Two-electron density-matrix bounds for quartet RuCH₂⁺, (7e, 10o)

The model geometry, chosen for the quartet, is planar C2v, with these bond lengths in Å: Ru–C 1.83; each C–H 1.12. Angle: H1–C–H2 116°. H is the Coulomb Hamiltonian of 7 electrons in the 10 natural orbitals of a ⁴A₂ CASSCF/def2-SVP (core potential on Ru) solution, with 8 inner orbitals (5 a₁, 1 b₁, 2 b₂) kept full. This finite model is defined by its integrals in double precision, and its lower bounds say nothing about the continuum.

Orbitals (C2v labels; main atomic weights; outer means beyond the valence shells):
1 (b₂): Ru 4d
2 (b₁): π(Ru–C); Ru 4d 72%, C 2p 28%
3 (a₁), 4 (a₂): Ru 4d
5 (a₁): on Ru; Ru 4d 65%, Ru 5s 22%
6 (b₁): π*(Ru–C); C 2p 67%, Ru 4d 27%
7 (a₁), 8 (b₂), 9 (a₂), 10 (b₂): outer Ru f

The determinant Φ with occupations |2211100000⟩ and unpaired spins up lies at −132.7567 hartree. E is H's lowest quartet eigenvalue, in millihartree (mEh) from there, and −E will be called the correlation energy. How closely does each positivity condition bound E, and what does it forbid?

Energy bounds are rounded outwards (lower ones down, upper ones up). The gaps and percentages that follow come from the printed numbers, and are rounded down where marked ≥.

⟨H⟩ is linear in the one- and two-electron density matrices (the moments), so its minimum under conditions that every state obeys is a lower bound, here certified in interval arithmetic. The minimizing moments are called the optimum. With annihilators a, occupations n = a†a and their total N, ⟨B†B⟩ ≥ 0 for any linear combination B of monomials aa (D), a†a† (Q) or a†a (G). For aaa (T1) or a†aa (T2), the three-electron terms cancel in ⟨B†B + BB†⟩ ≥ 0. T2′ is ⟨B†B + CC†⟩ ≥ 0, where C is of type a†aa and B adds single annihilators to it. The moments are averaged over the quartet (Ψ's below, too), and obey the sum rules ⟨S²⟩ = 15/4 and ⟨X(N − 7)⟩ = 0 for X = 1 or a†a. So the 7 electrons form 6 singlet and 15 triplet pairs, and the 13 holes 45/2 and 111/2. The 719 distinct moments fill blocks of these sizes.
operators | A₁ | A₂ | B₁ | B₂
D, Q, spin 0 | 18 | 12 | 12 | 13
D, Q, spin 1 | 8 | 12 | 12 | 13
G, spin 0 | 26 | 24 | 24 | 26
G, spin 1 | 26 | 24 | 24 | 26
T1, spin 1/2 | 83 | 82 | 82 | 83
T1, spin 3/2 | 28 | 32 | 32 | 28
T2, spin 1/2 | 252 | 248 | 248 | 252
T2, spin 3/2 | 111 | 114 | 114 | 111

H couples Φ by V = 139 mEh to a function with occupations |2011120000⟩ that lies Δ = 515 above it, so those two alone reach about Δ/2 − √(V² + Δ²/4) = −35. Full CI (2,320 ⁴A₂ functions) gives a state Ψ with the leading weights |2211100000⟩ 0.899, |2011120000⟩ 0.056, |2111110000⟩ 0.033, |1122100000⟩ 0.0019, |2121010000⟩ 0.0018, |1211001100⟩ 0.00083 and occupations 1.989, 1.847, 1.003, 1.001, 0.997, 0.150, 0.004, 0.004, 0.003, 0.002. Ψ proves E ≤ −69.782 and is numerically exact, so a lower bound's gap to that is its own slack. Among cheaper upper bounds, CISD (193 functions) gives −67.3, CISDT (844 functions) gives −68.40 and CISDTQ (1,751 functions) gives −69.776, with excitations counted by orbital occupations.

In the ladder, Pauli caps each spin orbital at one electron. An eigenvalue is the least value of a condition's mean square over B with coefficients of norm 1, and the last column has those below −10⁻⁵ of the next two conditions, at each optimum.
conditions | E ≥ | gap | gap over −E | seconds | eigenvalues
D | −1298 | 1228.218 | 1760% | 0.2 | Q −2.4, G −8.3
D+Pauli | −897 | 827.218 | 1185% | 0.2 | Q −1.0, G −4.0
DQ | −360 | 290.218 | 416% | 0.2 | G −0.93, T1 −0.46
DG | −100.1 | 30.318 | 43% | 0.3 | Q −0.17, T1 −0.17
DQG | −90.0 | 20.218 | 29% | 0.4 | T1 −0.046, T2 −0.054
DQG+T1 | −83.19 | 13.408 | 19% | 0.9 | T2 −0.012, T2′ −0.014
DQG+T2 | −75.24 | 5.458 | 7.8% | 5.9 | T1 −0.0014, T2′ −0.0030
DQG+T1+T2 | −75.15 | 5.368 | 7.7% | 6.8 | T2′ −0.0025
DQG+T1+T2′ | −70.371 | 0.589 | 0.84% | 7.7 | –

D alone lets orbital 1 [Ru 4d] hold 3.34 electrons, and Pauli closes 33% of the D gap.

The D+Pauli optimum violates Q, for example on orbital 1 [Ru 4d]. For B = a†₁↑a†₁↓, B†B = (1−n₁↑)(1−n₁↓) = 1 − n₁↑ − n₁↓ + n₁↑n₁↓ has the mean 0.002 in Ψ, but −0.982 in that optimum. In all, Q closes 65% of the D+Pauli gap. Imposing this inequality alone gives E ≥ −836, or 11% of the gain from Q.

The DQ optimum violates G, for example on orbitals 3 [Ru 4d] and 5 [on Ru]. Take B₁ = a†₃↑a₅↑ and B₂ = a†₃↓a₅↓.
rounded mean of | Ψ | DQ
B₁†B₁ = (1−n₃↑)n₅↑ = n₅↑ − n₃↑n₅↑ | 0.167 | 0.017
B₂†B₂ = (1−n₃↓)n₅↓ = n₅↓ − n₃↓n₅↓ | 0.167 | 0.017
B₁†B₂ = a†₅↑a₃↑a†₃↓a₅↓ = −a†₃↓a†₅↑a₅↓a₃↑ | −0.165 | −0.231
In the last column the cross term's size exceeds the Cauchy–Schwarz limit √(0.017×0.017) = 0.017. For B = B₁ + B₂, ⟨B†B⟩ = 0.017 + 0.017 − 2×0.231 = −0.428, against 0.004 in Ψ. In all, G closes 93% of the DQ gap. Imposing this 2×2 block alone gains next to nothing. All of G on these 2 orbitals gains next to nothing.

The DG optimum violates Q, for example on orbital 4 [Ru 4d]. For B = a†₄↑a†₄↓, B†B = (1−n₄↑)(1−n₄↓) = 1 − n₄↑ − n₄↓ + n₄↑n₄↓ has the mean 0.001 in Ψ, but −0.043 in that optimum. In all, Q closes 33% of the DG gap. Imposing this inequality alone gives E ≥ −99.5, or 5.9% of the gain from Q.

The DQG optimum violates T1, for example on orbitals 2 [π(Ru–C)], 5 [on Ru] and 6 [π*(Ru–C)]. For B = a₆↑a₅↓a₂↑ (braces are anticommutators), {B†, B} = n₂↑n₅↓n₆↑ + (1−n₂↑)(1−n₅↓)(1−n₆↑) = 1 − n₂↑ − n₅↓ − n₆↑ + n₂↑n₅↓ + n₂↑n₆↑ + n₅↓n₆↑ has the mean 0.014 in Ψ, but −0.012 in that optimum. In all, T1 closes 34% of the DQG gap. Imposing this inequality alone gives E ≥ −89.66, or 5.0% of the gain from T1. All of T1 on these 3 orbitals gives E ≥ −89.01, or 15% of that gain.

The DQG optimum violates T2, for example on orbitals 2 [π(Ru–C)] and 3 [Ru 4d]. For B = a†₂↓a₃↓a₂↑, {B†, B} = n₂↑(1−n₂↓)n₃↓ + (1−n₂↑)n₂↓(1−n₃↓) = n₂↓ − n₂↑n₂↓ + n₂↑n₃↓ − n₂↓n₃↓ has the mean 0.023 in Ψ, but −0.012 in that optimum. In all, T2 closes 73% of the DQG gap. Imposing this inequality alone gives E ≥ −89.76, or 1.6% of the gain from T2. All of T2 on these 2 orbitals gives E ≥ −89.48, or 3.5% of that gain.

The DQG+T1 optimum violates T2, for example on orbitals 2 [π(Ru–C)] and 9 [outer Ru f]. For B = a†₉↓a₉↑a₂↑, {B†, B} = n₂↑n₉↑(1−n₉↓) + (1−n₂↑)(1−n₉↑)n₉↓ = n₉↓ + n₂↑n₉↑ − n₂↑n₉↓ − n₉↑n₉↓ has the mean 0.0007 in Ψ, but −0.0003 in that optimum. In all, T2 closes 60% of the DQG+T1 gap. Imposing this inequality alone gains next to nothing. All of T2 on these 2 orbitals gains next to nothing.

T2′ closes 89% of the DQG+T1+T2 gap. Its eigenvalue −0.0025 at that optimum belongs to B = 0.64 a₆↑ + 0.32 n₆↓a₂↑ − 0.27 a†₆↓a₆↑a₂↓ − 0.23 a₂↑ + 0.17 a†₆↓a₂↓a₂↑ + …

The optima's moments, here and above, are uncertified. In this selection, n with no arrow counts both spins, and S is an orbital's spin.
rounded mean of | Ψ | DQG+T1+T2′ | DQG+T1 | DQG | DQ
n₁ | 1.989 | 1.989 | 1.983 | 1.984 | 1.871
n₂ | 1.847 | 1.845 | 1.836 | 1.818 | 1.526
n₃ | 1.003 | 1.005 | 1.007 | 1.009 | 1.010
n₄ | 1.001 | 1.004 | 1.012 | 1.051 | 1.022
n₅ | 0.997 | 0.993 | 0.983 | 0.950 | 0.989
n₆ | 0.150 | 0.152 | 0.162 | 0.170 | 0.474
n₇ | 0.004 | 0.004 | 0.005 | 0.005 | 0.026
n₈ | 0.004 | 0.004 | 0.005 | 0.005 | 0.040
n₉ | 0.003 | 0.003 | 0.005 | 0.005 | 0.027
n₁₀ | 0.002 | 0.002 | 0.003 | 0.003 | 0.014
a†₆↑a†₆↓a₂↓a₂↑ | −0.226 | −0.226 | −0.223 | −0.262 | −0.382
a†₈↑a†₈↓a₁↓a₁↑ | −0.024 | −0.025 | −0.031 | −0.031 | −0.125
a†₇↑a†₇↓a₁↓a₁↑ | −0.024 | −0.024 | −0.030 | −0.031 | −0.122
S₃·S₅ | 0.248 | 0.246 | 0.241 | 0.226 | 0.346
S₃·S₄ | 0.248 | 0.247 | 0.242 | 0.232 | 0.161

So −70.371 ≤ E ≤ −69.782. CISD provably holds at least 67.3/90.0 ≥ 74.7% of the correlation energy by DQG, and 67.3/70.371 ≥ 95.6% by DQG+T1+T2′.